Ground state of 8 particles with the logarithmic repulsion −ln r on a sphere under gravity

8 identical classical particles lie on the sphere ρ² + z² = 1, each with the energy U = (1 + z) (ρ is the distance from the z axis). Each of the 28 pairs adds v = −ln r, with r the straight-line distance. Enclose the lowest energy E₀ over all configurations.

Bounds are rounded outwards (lower ones down, upper ones up). Gaps come from the printed bounds, and shares of the gap are rounded so that they add up.

The tangent in r² at r = 1.51 gives v ≥ 0.08789 − 0.21929r² (rounded outwards). All points lie in a ball of squared radius 1, so Σ_pairs r² ≤ 64, while U ≥ 0, and E₀ ≥ −11.58.

The best of 600 numerical descents (point group C4v), with its particles grouped by place on the meridian, and with distances and energies from the unrounded positions:
particles | ρ | z | azimuths φ (°) | nearest r | ΣU | Σv within
4 | 0.953 | 0.302 | 0 90 180 270 | 1.213 | 5.20824 | −2.48557
4 | 0.709 | −0.705 | 45 135 225 315 | 1.003 | 1.17883 | −0.70847
Pairs between rows add −6.41565. The total, verified and rounded up, gives E₀ ≤ −3.2226.

Let K(x, x′) = Σ_m K_m(s, s′) cos m(φ − φ′), s being the place on the meridian. If each K_m is a positive semidefinite form in a few functions of s, then Σ_ij K, with i = j included, is a sum of squares. Subtracting it and sharing the one-body terms among the pairs gives E₀ ≥ 28 min [v − 2K(x, x′) + W(x) + W(x′)] with W = [U − K(x, x)]/7. With functions adapted to the trial configuration above, a semidefinite program picks K at sampled positions, and the minimum is then bounded rigorously on small cells that cover all positions. Its dual, the relaxed optimum, is a pair distribution that no configuration need have. The table gives its (uncertified) particle count and mean z in zones cut midway between the rows above, omitting zones with under 0.01 and merging neighbours whose means nearly coincide. Gaps are relative to 8a|v′(a)| = 8.00, with a = 1.11 the median nearest distance.
functions for m = 0, 1, … | relaxed optimum | lower bound | gap | seconds
3 2 | 8 at −0.27 | −4.68 | 18% | 7.3
4 2 2 | 4.06 at 0.15, 3.94 at −0.62 | −3.533 | 3.9% | 7.4
6 3 3 2 1 | 3.52 at 0.29, 4.48 at −0.6 | −3.2856 | 0.79% | 8.3
8 6 4 4 3 2 | 3.89 at 0.29, 4.11 at −0.66 | −3.2291 | 0.081% | 8.5
11 8 7 6 5 4 4 3 1 | 3.86 at 0.29, 4.14 at −0.66 | −3.2262 | 0.045% | 9.7

A harmonic costs nothing on a thin ring where its own sum vanishes. On the trial's first row of 4, the unrounded angles give Σ_ij cos m(φ − φ′) = 0, 0, 0, 16, 0, 0, 0, 16 for m = 1 to 8. Of the best kernel's gap of 0.0036 (with shares from unrounded values), 40% is the trial's Σ_ij K, led by m = 4 (28%) and m = 0 (12%). Passing from sampled positions to whole cells loses 29%, and the rest is pairs above the minimum.

The number n of particles with z > cos(9π/16) ≈ −0.195 is 4 in the trial and 3.77 in the best kernel's relaxed optimum. Adding up the table's zones by their means would give 3.86, but the cut runs through a zone. Once n is fixed, pairs with two, one or no particles there can have separate minima. For n = 4 a new kernel gives 6 × (−0.1151772) + 16 × (−0.1152091) + 6 × (−0.1152584) ≥ −3.2260. One more kernel is made for n = 0 to 3 together and one for n = 5 to 8 together (29 s in all), and each n takes the best bound from any kernel, the earlier ones included:
n | E, at least
0 to 1 | −3.2225
2 | −3.2236
3 | −3.2254
4 | −3.2260
5 | −3.2244
6 | −3.2166
7 to 8 | −3.2107
Bounds above −3.2226 rule out all but n = 2 to 5 for a ground state. In all, −3.2260 ≤ E₀ ≤ −3.2226, a gap of 0.043% against the tangent's 104%.